Frustrating spins 1/2 on a 6-site fragment of the triangular lattice

All 6 sites have spin s = 1/2. H = Σ J Sᵢ·Sⱼ over 7 bonds:
J = 1 on 1–2, 2–5, 3–4, 4–5, 4–6
J = x on 2–4, 3–6
As x rises from 0, bound the first point x* at which the ground state's total spin changes.

Bounds are rounded outwards (lower ones down, upper ones up), and the intercepts and slopes of the states' lines are rounded up. Percentages come from the printed bounds.

Write H = A + xB. For x ≤ 0, Lieb–Mattis applies to the sublattices {1,3,5,6} and {2,4}, of spins 4×1/2 = 2 and 2×1/2 = 1, so S = 1. Let E be the lowest energy with S = 1, and F that of the other 3 sectors. Certified diagonalization (<0.1 s) gives, at x = 0:
S | multiplets | energy ≥ | slope ⟨B⟩ ≤
0 | 5 | −1.897 | 0.293
1 | 9 | −2.188 | 0.379
2 | 5 | −0.858 | 0.357
3 | 1 | 1.249 | 0.501

Split B into solvable pieces:
  S₂·S₄ ≥ −(1/2)×(1/2 + 1) = −0.75
  S₃·S₆ ≥ −(1/2)×(1/2 + 1) = −0.75
So B ≥ −0.75 − 0.75 = −1.5. By Weyl, F ≥ −1.897 − 1.5x while E's state at x = 0 gives E ≤ −2.187 + 0.379x, so x* ≥ 0.29/1.879 ≥ 0.154.

E and F are concave, so they lie above their chords and below their states' lines ⟨A⟩ + x⟨B⟩. The spin holds while one of E's lines is under F's chords, and has changed once one of F's lines is under E's chords. A coarse scan first finds the spin changed at x = 1, so start there.
x = 1: E ≥ −1.879 with line −2.092 + 0.214x, and F ≥ −2.251 (S = 0) with line −1.499 − 0.749x.
  −2.187 + 0.379x minus F's chord is −0.29 at 0 and 0.443 at 1, so x* ≥ 1×0.29/0.733 ≥ 0.39.
  −1.499 − 0.749x minus E's chord is 0.689 at 0 and −0.369 at 1, so x* ≤ 1×0.689/1.058 ≤ 0.66.
x = 0.5: E ≥ −2.013 with line −2.17 + 0.316x, and F ≥ −1.912 (S = 0) with line −1.6 − 0.622x.
  [0, 0.5] is safe: at worst, at 0.5, −2.012 < −1.912.
  −2.17 + 0.316x minus F's chord is −0.1 at 0.5 and 0.397 at 1, so x* ≥ 0.5 + 0.5×0.1/0.497 ≥ 0.600.
  −1.6 − 0.622x minus E's chord is 0.102 at 0.5 and −0.343 at 1, so x* ≤ 0.5 + 0.5×0.102/0.445 ≤ 0.615.
x = 0.62: E ≥ −1.9763 with line −2.159 + 0.2948x, and F ≥ −1.9874 (S = 0) with line −1.5882 − 0.6436x.
  −2.159 + 0.2948x minus F's chord is −0.0996 at 0.5 and 0.011176 at 0.62, so x* ≥ 0.5 + 0.12×0.0996/0.110776 ≥ 0.6078.
  −1.5882 − 0.6436x minus E's chord is 0.103 at 0.5 and −0.010932 at 0.62, so x* ≤ 0.5 + 0.12×0.103/0.113932 ≤ 0.6085.

So 0.6078 ≤ x* ≤ 0.6085. The width is 0.12% of the lower end, and Weyl's bound reached 25% of that end. To first order in x, S = 0 would cross at (−1.897 + 2.188)/(0.379 − 0.293) ≈ 3.38. Classical spins start to cant near 0.500. Further diagonalization finds a ground state with S = 0 at x = 0.61, 1, 1.5, 2, 3, 5 and 10.